The order of the low levels of LiH₃⁴⁺ (75° rhombus, R = 1.5 bohr)

Two electrons move in the continuum around fixed nuclei: H(1), Li, H(2) and H(3) go round a rhombus of side R, whose angle at H(1) is 75°, where R = 1.5. In atomic units Ĥ = h₁ + h₂ + 1/r₁₂, with h = −∇²/2 − 1/r_H(1) − 3/r_Li − 1/r_H(2) − 1/r_H(3). Energies omit the nuclear repulsion, 2·1/1.5 + 2·3/1.5 + 3/1.826 + 1/2.38 ≈ 7.396. The point group is C2v, with H(1) at (0, 1.19, −0.30), Li at (0, 0, 0.61), H(2) at (0, −1.19, −0.30) and H(3) at (0, 0, −1.22). Levels are numbered 1¹A₁, 2¹A₁, … in each sector. How much of their order can be proved?

Bounds are rounded outwards (lower ones down, upper ones up). Gaps come from the printed numbers.

The states of h below −0.85 are counted by the eigenvalues above 1 of its Birman–Schwinger kernel. Expanding that in 2024 Sturmians, with a bound on the rest, shows that eigenvalue number 30 is at most 0.976, so there are only 29: 12×a₁ + 7×b₂ + 7×b₁ + 3×a₂. Gaussian orbitals |i⟩ approximate those, and 3×a₁ + b₂ + b₁ more allow for correlation. Bounds on their residuals prove h ≥ Σ eᵢ|i⟩⟨i| − 0.85(1 − P), where P projects on all 34. These are the main ones used below, with their radius about the centre of charge, their mean inverse distance from each kind of centre (which shows where they sit) and their e:

orbital | √⟨r²⟩ | ⟨1/r_H(1)⟩ | ⟨1/r_Li⟩ | ⟨1/r_H(3)⟩ | e
1a₁ | 0.809 | 0.68 | 2.97 | 0.56 | −6.405
2a₁ | 1.28 | 0.84 | 0.88 | 1.10 | −3.614
1b₂ | 1.42 | 0.95 | 0.81 | 0.61 | −3.238
1b₁ | 1.49 | 0.60 | 0.86 | 0.56 | −2.743
3a₁ | 1.9 | 0.61 | 0.82 | 0.55 | −2.464
4a₁ | 1.9 | 0.61 | 0.69 | 0.91 | −2.223
2b₂ | 2.0 | 0.62 | 0.67 | 0.56 | −2.008
5a₁ | 2.2 | 0.58 | 0.62 | 0.53 | −1.838

Without repulsion a configuration has its bare energy, the sum of its e. A state with an electron outside P is only known to lie above −6.405 − 0.85 = −7.255, a ceiling on every bound from these orbitals. Bazley's projection restores part of the repulsion: by Cauchy–Schwarz, 1/r₁₂ is at least the operator that is (Q r₁₂ Q)⁻¹ on a set Q of configurations and 0 elsewhere, so that replacement lowers every level. Here Q holds all 1156 products, and the true Ĥ in the same space gives upper bounds (66 s). Each gap is relative to the level's distance below the one-electron ion at −6.403.

level | leading configuration (uncertified) | its bare energy | lower | upper | gap
1¹A₁ | (1a₁)² 96% | −6.405 − 6.405 = −12.810 | −11.260 | −11.101 | 3.4%
1³A₁ | 1a₁ 2a₁ 98% | −6.405 − 3.614 = −10.019 | −9.361 | −9.341 | 0.68%
2¹A₁ | 1a₁ 2a₁ 93% | −6.405 − 3.614 = −10.019 | −9.249 | −9.185 | 2.3%
1³B₂ | 1a₁ 1b₂ 98% | −6.405 − 3.238 = −9.643 | −8.963 | −8.935 | 1.1%
1¹B₂ | 1a₁ 1b₂ 96% | −6.405 − 3.238 = −9.643 | −8.907 | −8.856 | 2.1%
1³B₁ | 1a₁ 1b₁ 96% | −6.405 − 2.743 = −9.148 | −8.447 | −8.427 | 0.99%
1¹B₁ | 1a₁ 1b₁ 92% | −6.405 − 2.743 = −9.148 | −8.386 | −8.347 | 2.0%
2³A₁ | 1a₁ 3a₁ 93% | −6.405 − 2.464 = −8.869 | −8.270 | −8.249 | 1.1%
3¹A₁ | 1a₁ 3a₁ 83% | −6.405 − 2.464 = −8.869 | −8.217 | −8.171 | 2.6%
3³A₁ | 1a₁ 4a₁ 90% | −6.405 − 2.223 = −8.628 | −8.045 | −8.016 | 1.8%
4¹A₁ | 1a₁ 4a₁ 80% | −6.405 − 2.223 = −8.628 | −8.002 | −7.952 | 3.2%
2³B₂ | 1a₁ 2b₂ 94% | −6.405 − 2.008 = −8.413 | −7.850 | −7.825 | 1.8%
2¹B₂ | 1a₁ 2b₂ 89% | −6.405 − 2.008 = −8.413 | −7.823 | −7.785 | 2.7%
4³A₁ | 1a₁ 5a₁ 87% | −6.405 − 1.838 = −8.243 | −7.754 | −7.732 | 1.7%

The same calculation puts every other level at −7.723 or above, so exactly 7·1 + 7·3 = 28 states lie lower, counting each level's spin and spatial degeneracy. The proved order is 1¹A₁ < 1³A₁ < 2¹A₁ < 1³B₂ < 1¹B₂ < 1³B₁ < 1¹B₁ < 2³A₁ < 3¹A₁ < 3³A₁ < 4¹A₁ < 2³B₂ < 2¹B₂ < 4³A₁.

Separate Temple–Lehmann bounds with correlated Gaussians narrow 1¹A₁ to [−11.1143272, −11.1143151], 1³A₁ to [−9.343093, −9.342989], 2¹A₁ to [−9.19339, −9.19300] and 1³B₂ to [−8.9385441, −8.9384622].

Where one configuration makes up at least half of both a triplet and a singlet of the same symmetry, the best of these enclosures test Hund's rule. The means are those of the pure configuration in each spin:

configuration | levels | ⟨r₁₂⟩ | ⟨1/r₁₂⟩ | singlet − triplet | lower level
1a₁ 2a₁ | 1³A₁, 2¹A₁ | 1.64, 1.54 | 0.699, 0.877 | [0.149599, 0.150093] | triplet
1a₁ 1b₂ | 1³B₂, 1¹B₂ | 1.58, 1.47 | 0.734, 0.853 | [0.0314622, 0.0825441] | triplet
1a₁ 1b₁ | 1³B₁, 1¹B₁ | 1.55, 1.44 | 0.764, 0.902 | [0.041, 0.100] | triplet
1a₁ 3a₁ | 2³A₁, 3¹A₁ | 1.77, 1.73 | 0.657, 0.783 | [0.032, 0.099] | triplet
1a₁ 4a₁ | 3³A₁, 4¹A₁ | 1.96, 1.91 | 0.626, 0.706 | [0.014, 0.093] | triplet
1a₁ 2b₂ | 2³B₂, 2¹B₂ | 1.96, 1.93 | 0.619, 0.686 | [0.002, 0.065] | triplet